Order of two Bloch levels at k = (0, 0, 1) in a body-centred tetragonal lattice with space group I4̄c2

A particle in the infinite continuum has H = −∇² + V, with

V = 3 C₁ + 2.5 C₂
C₁ = sin 2x sin y cos z − sin x sin 2y cos z
C₂ = cos 2x sin 2z − cos 2y sin 2z

The coordinates are the phases bᵢ·r of the conventional cell's reciprocal basis, so ∇² = ∂x² + ∂y² + 0.75∂z², with energies in units of ħ²b₁²/2m. Reciprocal vectors G = (h, j, l) have integer entries with h + j + l even, and |G|² = h² + j² + 0.75l².

At Bloch vector k = (0, 0, 1), sector A is odd under (x, y, z) → (−x, y, z + π) and (−y, −x, −z + π). Sector B is odd under (−x, y, z + π) and (y, −x, −z). Bound their lowest levels, E_A and E_B, and Δ = E_B − E_A.

Bounds are rounded outwards (lower ones down, upper ones up). Percentages, and bounds on Δ for this V, come from the printed numbers.

Term by term V ≥ −(3×2 + 2.5×2) = −11, and subdividing the cell proves V ≥ v = −5.97.

Sector A has symmetrized waves of kinetic energy 0.75, 2.75, 4.75, …, of which 14 are needed.

function | kinetic energy t | mean square
f₁ = cos z | 0.75 | 1/2
f₂ = cos x cos y cos z | 2.75 | 1/8
f₃ = cos 2x cos z + cos 2y cos z | 4.75 | 1/2
f₄ = cos 2x sin z − cos 2y sin z | 4.75 | 1/2
f₅ = sin 2x sin y − sin x sin 2y | 5 | 1/2
f₆ = sin 2x sin y cos 2z − sin x sin 2y cos 2z | 8 | 1/4
f₇ = sin 2x sin y sin 2z + sin x sin 2y sin 2z | 8 | 1/4
f₈ = cos 3x cos y cos z + cos x cos 3y cos z | 10.75 | 1/4
f₉ = cos 2x sin 3z − cos 2y sin 3z | 10.75 | 1/2
f₁₀ = sin 3x sin 2y sin 2z + sin 2x sin 3y sin 2z | 16 | 1/4
f₁₁ = cos 4x cos z + cos 4y cos z | 16.75 | 1/2
f₁₂ = cos 3x cos 3y cos z | 18.75 | 1/8
f₁₃ = sin 4x sin y sin 2z + sin x sin 4y sin 2z | 20 | 1/4
f₁₄ = cos 4x cos 2y cos z + cos 2x cos 4y cos z | 20.75 | 1/4

C₁f₁ = (1/2) f₅ + (1/2) f₆
C₂f₁ = (1/2) f₄ + (1/2) f₉
Vf₁ = 1.25 f₄ + 1.5 f₅ + 1.5 f₆ + 1.25 f₉
C₁f₅ = (1/2) f₁ − (1/2) f₂ − (1/4) f₃ + (1/2) f₈ − (1/4) f₁₁ − (1/2) f₁₂ + (1/4) f₁₄
C₂f₅ = (1/2) f₇ − (1/2) f₁₀ + (1/2) f₁₃
Vf₅ = 1.5 f₁ − 1.5 f₂ − 0.75 f₃ + 1.25 f₇ + 1.5 f₈ − 1.25 f₁₀ − 0.75 f₁₁ − 1.5 f₁₂ + 1.25 f₁₃ + 0.75 f₁₄

So f₁ has energy θ = 0.75, and squared couplings (after normalization) w₄ = 1.25² = 1.5625, w₅ = 1.5² = 2.25, w₆ = 1.5²/2 = 1.125 and w₉ = 1.25² = 1.5625. Orthogonal to f₁ and f₅, H ≥ t + v ≥ 2.75 − 5.97 = −3.22. So E = −3.31 is a lower bound if the Schur complement of H − E on f₁ and f₅ is nonnegative. Each other function lowers that by at most the product of its couplings over t + v − E, which leaves 1/2 × [[a, b], [b, c]], with
a = 4.06 − 1.5625/2.09 − 1.125/5.34 − 1.5625/8.09 ≥ 2.908
c = 8.31 − 0.5625/0.09 − 0.5625/2.09 − 0.78125/5.34 − 1.125/8.09 − 0.78125/13.34 − 0.5625/14.09 − 0.5625/16.09 − 0.78125/17.34 − 0.28125/18.09 ≥ 1.311
b = 1.5
As a > 0 and ac ≥ b², E_A ≥ −3.31. From above, f₁ + u f₅ has energy (0.75 + 3 u + 5 u²)/(1 + u²), and u = −0.32 gives E_A ≤ 0.28.

Sector B starts at t = 0.75, 2.75, 4.75, …, of which 15 are needed.

function | t | mean square
g₁ = sin z | 0.75 | 1/2
g₂ = cos 2x cos z − cos 2y cos z | 4.75 | 1/2
g₃ = sin 2x sin y + sin x sin 2y | 5 | 1/2
g₄ = sin 3z | 6.75 | 1/2
g₅ = sin 2x sin y cos 2z + sin x sin 2y cos 2z | 8 | 1/4
g₆ = sin 2x sin y sin 2z − sin x sin 2y sin 2z | 8 | 1/4
g₇ = cos 2x cos 2y sin z | 8.75 | 1/8
g₈ = cos 2x cos 3z − cos 2y cos 3z | 10.75 | 1/2
g₉ = sin 3x sin 2y + sin 2x sin 3y | 13 | 1/2
g₁₀ = cos 2x cos 2y sin 3z | 14.75 | 1/8
g₁₁ = sin 3x sin 2y cos 2z + sin 2x sin 3y cos 2z | 16 | 1/4
g₁₂ = cos 4x sin z + cos 4y sin z | 16.75 | 1/2
g₁₃ = sin 4x sin y + sin x sin 4y | 17 | 1/2
g₁₄ = sin 4x sin y cos 2z + sin x sin 4y cos 2z | 20 | 1/4
g₁₅ = cos 4x sin 3z + cos 4y sin 3z | 22.75 | 1/2

C₁g₁ = (1/2) g₆
C₂g₁ = (1/2) g₂ − (1/2) g₈
Vg₁ = 1.25 g₂ + 1.5 g₆ − 1.25 g₈
C₁g₂ = (1/4) g₃ + (1/4) g₅ − (1/4) g₉ − (1/4) g₁₁ + (1/4) g₁₃ + (1/4) g₁₄
C₂g₂ = (1/2) g₁ + (1/2) g₄ − g₇ − g₁₀ + (1/4) g₁₂ + (1/4) g₁₅
Vg₂ = 1.25 g₁ + 0.75 g₃ + 1.25 g₄ + 0.75 g₅ − 2.5 g₇ − 0.75 g₉ − 2.5 g₁₀ − 0.75 g₁₁ + 0.625 g₁₂ + 0.75 g₁₃ + 0.75 g₁₄ + 0.625 g₁₅

Here θ = 0.75, and w₂ = 1.25² = 1.5625, w₆ = 1.5²/2 = 1.125 and w₈ = 1.25² = 1.5625. Keeping g₁ and g₂, with E = −3.23 below 2.75 − 5.97:
a = 3.98 − 1.125/5.26 − 1.5625/8.01 ≥ 3.571
c = 7.98 − 0.5625/2.26 − 1.5625/4.01 − 0.28125/5.26 − 1.5625/6.01 − 0.5625/10.26 − 1.5625/12.01 − 0.28125/13.26 − 0.390625/14.01 − 0.5625/14.26 − 0.28125/17.26 − 0.390625/20.01 ≥ 6.718
b = 1.25
As a > 0 and ac ≥ b², E_B ≥ −3.23. From above, g₁ + u g₂ has energy (0.75 + 2.5 u + 4.75 u²)/(1 + u²), and u = −0.29 gives E_B ≤ 0.40.

So far −3.51 ≤ Δ ≤ 3.71, which leaves the order open. Now let P project on a sector's n functions of least kinetic energy, listed above or not. Ritz's upper bound ignores the rest. Schur's lower bound keeps the couplings to them, but lowers V to −5.97 among them. Aronszajn's lowers W = V + 5.97 ≥ 0 to WP(PWP)⁻¹PW, and also bounds the second level, which Temple's inequality needs.

sector | n | Ritz (upper) | Schur | Aronszajn | Temple | (upper − best lower)/splitting | time
A | 1 | 0.75 | −3.23 | −3.23 | no bound | 994% | 4 ms
A | 4 | 0.40 | −2.24 | −1.73 | no bound | 532% | 4 ms
A | 10 | −0.21 | −0.59 | −0.54 | −1.22 | 82% | 5 ms
A | 22 | −0.386 | −0.422 | −0.419 | −0.578 | 8.2% | 6 ms
A | 49 | −0.4106 | −0.4123 | −0.4122 | −0.4260 | 0.40% | 10 ms
A | 109 | −0.4119494 | −0.4119576 | −0.4119574 | −0.4120981 | 0.0020% | 28 ms
B | 1 | 0.75 | −3.23 | −3.23 | no bound | 994% | 4 ms
B | 4 | 0.40 | −1.16 | −1.00 | no bound | 350% | 5 ms
B | 10 | 0.18 | −0.20 | −0.15 | −0.81 | 82% | 5 ms
B | 22 | 0.008 | −0.020 | −0.018 | −0.132 | 6.5% | 6 ms
B | 49 | −0.0100 | −0.0118 | −0.0117 | −0.0264 | 0.42% | 10 ms
B | 109 | −0.0114301 | −0.0114385 | −0.0114383 | −0.0115901 | 0.0020% | 27 ms
B | 245 | −0.01143765 | −0.01143766 | −0.01143768 | −0.01143778 | 2.5×10⁻⁶% | 0.1 s

Hence 0.40051174 ≤ Δ ≤ 0.40051975, and A is lower. Among all the levels at this k (uncertified), E_A is band 1 and E_B is band 5.

First-order perturbation theory gives Δ = 0, missing the splitting. Second order gives 0.75 − 1.5625/4 − 2.25/4.25 − 1.125/7.25 − 1.5625/10 ≈ −0.481 for A, which is provably too low, by about 17% of |Δ|. For B it gives 0.75 − 1.5625/4 − 1.125/7.25 − 1.5625/10 ≈ 0.048, which is provably too high, by about 15% of |Δ|.

By Hellmann–Feynman, ⟨C⟩ is a level's slope in that term's amplitude. Every term has mean 0 in f₁ and g₁. The means in the converged states are uncertified, and the last column is proved.

term | mean in state A | in state B | Δ without the term
C₁ | −0.41 | −0.14 | [−0.000001, 0.000001]
C₂ | −0.38 | −0.48 | [0.533, 0.534]